Stability against breakup of charges (+4, −1, −1, −1) of masses (1.5, 1.5, 1.5, 1) in a plane

Four point charges move in a continuous plane, with H = Σ pᵢ²/2mᵢ + Σᵢ<ⱼ qᵢqⱼ/rᵢⱼ and ħ = 1. Particles 1 to 4 have charges +4, −1, −1, −1 and masses 1.5, 1.5, 1.5, 1. E is the bottom of the spectrum, at zero total momentum, with identical particles symmetric in space. Labels such as 12 name groups of particles. Is there a bound state, and by how much?

All bounds are rounded outwards (lower ones down, upper ones up). Percentages come from the printed numbers and, except the first trial function's, are rounded down.

By the HVZ theorem the continuum starts at the lowest breakup into two fragments. A trial energy proves binding only against lower bounds on those. A fragment with no attraction counts as 0, and a pair with attraction −g/r and ν = 1/mᵢ + 1/mⱼ has −2g²/ν. Triples are bounded below by a verified local energy (Barta) or by their pairs. Upper bounds come from Gaussians or from their own breakups. Rounded outwards:
12, 13: g = 4, ν = 4/3, energy −24
14: g = 4, ν = 5/3, energy −19.2
123: [−42.791, −42.677], at least 77% below its pair 12
124, 134: [−38.295, −38.190], at least 59% below its pair 12

The breakups, up to symmetry, are:
fragments | their charges | energy
123 + 4 | +2, −1 | [−42.791, −42.677]
124 + 3 | +2, −1 | [−38.295, −38.190]
12 + 34 | +3, −2 | −24
14 + 23 | +3, −2 | −19.2
234 + 1 | −3, +4 | 0
The lowest is 123 + 4. If the lowest breakup has oppositely charged fragments, their 1/r tail binds them. Here every breakup is of that type. So the system is bound whatever a trial function gives.

A first trial function is exp(−Σ aᵢⱼrᵢⱼ²), with a₁₂ = a₁₃ = 11, a₁₄ = 4.5 and the rest zero. Its kinetic energy is Σaν ≈ (2 × 11 × 4/3 + 4.5 × 5/3) ≈ 36.8. Each ⟨1/r⟩ is √(2π/Ω), where Ω is the pair's resistance in a network of conductances aᵢⱼ: Ω₁₂ = Ω₁₃ = 0.09091, Ω₁₄ = 0.2222, Ω₂₃ = 0.1818, Ω₂₄ = Ω₃₄ = 0.3131. The potential energy is −8 × 8.314 − 4 × 5.318 + 5.879 + 2 × 4.480 ≈ −72.9. The total, about −36.1, is 16% short of −42.791.

Sums of such Gaussians, symmetrized and with every aᵢⱼ locally optimized as a random search adds terms, under a growing cap on their widths, give in ball arithmetic the upper bounds U. Margins are relative, and rounded down.
Gaussians | U | margin below −42.791 | below −42.677 (no proof) | seconds
1 | −41.7 | −2.55% | −2.29% | 0.02
3 | −48.9 | 14.2% | 14.5% | 0.07
8 | −51.1 | 19.4% | 19.7% | 0.3
20 | −51.597 | 20.5% | 20.9% | 0.9
60 | −51.687 | 20.7% | 21.1% | 2.5
200 | −51.693 | 20.8% | 21.1% | 9.9

U first passes −42.791 with three Gaussians. The system is bound, by at least 8.90. A separate splitting of H into triples gives E ≥ −52.81, so the binding energy is at most 10.2.

In the last trial state (⟨1/r⟩ is rounded so as to raise the energy, and ⟨r⟩ is uncertified):
pairs | qᵢqⱼ | ⟨1/r⟩ | ⟨r⟩ | ⟨r⟩ of the pair alone
12, 13 | −4 | 11.076 | 0.185 | 0.167
14 | −4 | 8.1289 | 0.255 | 0.208
23 | +1 | 6.7239 | 0.250 | –
24, 34 | +1 | 5.5101 | 0.309 | –